Temple's bound with a proved gap for a 10-site piece of the triangular lattice in the Hubbard model

The sites, with one orbital each, lie on a triangular grid:

           1   2
 3   4   5   6   7
   8           9  10

The 15 nearest-neighbour bonds are 1–2, 3–4–5–6–7, 9–10, 1–5, 1–6, 2–6, 2–7, 3–8, 4–8, 6–9, 7–9 and 7–10. The Hamiltonian is H = −t Σ hᵢⱼ + U Σ nᵢ↑nᵢ↓, where hᵢⱼ = Σσ (c†ᵢσ cⱼσ + h.c.) hops along a bond. Here t = 1 and U = 1, so energies are in units of t.

With eight electrons and total spin 0, this finite lattice model has 13,860 multiplets, with energies E₀ ≤ E₁ ≤ …. We bound E₀ from both sides, using only products of the Hamiltonian with vectors.

Bounds are rounded outwards: lower ones (including Temple's ρ) down, and upper ones (the mean energies) up. Differences and percentages come from the printed numbers.

Temple's inequality says that a state with mean energy m and variance σ² gives E₀ ≥ m − σ²/(ρ − m), provided that m < ρ ≤ E₁. It follows from ⟨(H − E₀)(H − ρ)⟩ ≥ 0. A Ritz value for E₁ is an upper bound, so it can't serve as ρ. But the repulsion is positive, so no level Eⱼ falls as U grows, and at U = 0 all are known. The one-electron levels are −3.4229, −2.1918, −1.5307, −0.3135, 0.5464, 0.7047, 1, 1.3926, 1.7925 and 2.0227. Listing their occupations from the lowest up, the free singlets begin:

level | occupations | energy
E₀ | 2222 | −14.9178
E₁ | 22211 | −14.0579
E₂ | 222101 | −13.8996
E₃ | 2221001 | −13.6043
E₄ | 22210001 | −13.2117
E₅ | 22202 | −13.1980
E₆ | 222011 | −13.0397
E₇ | 222002 | −12.8814
E₈ | 22121 | −12.8407
E₉ | 222100001 | −12.8118
E₁₀ | 2220101 | −12.7444
E₁₁ | 221201 | −12.6824
E₁₂ | 2220011 | −12.5861
E₁₃ | 2221000001 | −12.5816
E₁₄ | 2212001 | −12.3871
E₁₅ | 22201001 | −12.3518
E₁₆ | 2220002 | −12.2908
E₁₇ | 22200101 | −12.1935
E₁₈ | 21221 | −12.1796
E₁₉ | 212201 | −12.0213

The free E₁ gives ρ = −14.058, but at U = 1 the best trial state has m = −13.3773089, which is above it. So start from E₁₉ ≥ −12.022 and raise U in steps, with the start and the steps planned from the numerical low spectrum up to the final U. Eⱼ ≥ x means that at most j levels lie below x, so finding i of them in a window under x leaves at most j − i below the window, there and at all larger U. Residuals verify each value to 10⁻⁴ (1.0 s in all, without the planning).

U | known | eigenvalues found below that | conclusion
0.05 | E₁₉ ≥ −12.022 | −12.0965, −12.1055, −12.1896, −12.2684, −12.3011 | E₁₄ ≥ −12.302
0.15 | E₁₄ ≥ −12.302 | −12.3220, −12.3388, −12.4176, −12.5172, −12.5676, −12.5805, −12.6234 | E₇ ≥ −12.624
0.25 | E₇ ≥ −12.624 | −12.6300, −12.7653, −12.8013 | E₄ ≥ −12.802
0.5 | E₄ ≥ −12.802 | −12.8397 | E₃ ≥ −12.840
0.7 | E₃ ≥ −12.840 | −12.8469 | E₂ ≥ −12.847
0.8 | E₂ ≥ −12.847 | −12.8889 | E₁ ≥ −12.889

So ρ = −12.889 is valid at U = 1, whereas such a chain from E₁₂ or E₁₄ is estimated to end near −13.23 or −13.16. The trial states are Lanczos vectors grown from the free ground singlet, which has Σ⟨nᵢ↑nᵢ↓⟩ = 0.1125 + 0.3021 + 2×0.1360 + 0.1537 + 0.3404 + 0.0940 + 0.1308 + 0.1435 + 0.1257 = 1.6747, and so m ≈ −14.9178 + 1×1.6747. The tridiagonal matrix begins with −13.24, −6.82, −5.45, −3.17, −2.01 on its diagonal and 0.86, 2.41, 3.90, 5.04 beside it. Lehmann's bound is Temple's for the vector of the same Krylov space that makes it highest. Widths are shares of the 0.135 that m gains in all.

Lanczos steps | m ≥ E₀ | σ² | ρ − m | Temple | width | Lehmann | width
0 | −13.2428 | 0.745 | 0.3538 | −15.35 | 1561% | −15.35 | 1561%
1 | −13.356 | 0.0997 | 0.467 | −13.57 | 159% | −13.55 | 144%
2 | −13.371 | 0.0303 | 0.482 | −13.434 | 47% | −13.417 | 34%
3 | −13.37476 | 0.0118 | 0.48576 | −13.400 | 19% | −13.391 | 12%
4 | −13.3762 | 0.00497 | 0.4872 | −13.387 | 8.0% | −13.3821 | 4.4%
6 | −13.37705 | 0.00112 | 0.48805 | −13.3794 | 1.7% | −13.3783 | 0.93%
8 | −13.377218 | 0.000317 | 0.488218 | −13.37787 | 0.48% | −13.37750 | 0.21%
10 | −13.377272 | 0.000135 | 0.488272 | −13.37755 | 0.21% | −13.377358 | 0.064%
12 | −13.377298 | 0.000057 | 0.488298 | −13.37742 | 0.090% | −13.377329 | 0.023%
15 | −13.3773089 | 0.0000035 | 0.4883089 | −13.377317 | 0.0060% | −13.377313 | 0.0030%

Taking E₀ ≈ −13.3773089, after one step the upper bound is off by 0.021 and Temple's by 0.19. The inequality allows the admixed states to sit at ρ, 0.488 above E₀, while their typical excitation energy σ²/(m − E₀) is 0.0997/0.021 ≈ 4.7. The numerical E₁ ≈ −12.628 in place of ρ would narrow Temple's last bracket by a factor of 1.53. Temple's last bound is −13.377317, and Lehmann's best gives −13.377313 ≤ E₀ ≤ −13.3773089. This singlet is nondegenerate, with the next at least 0.4883089 higher.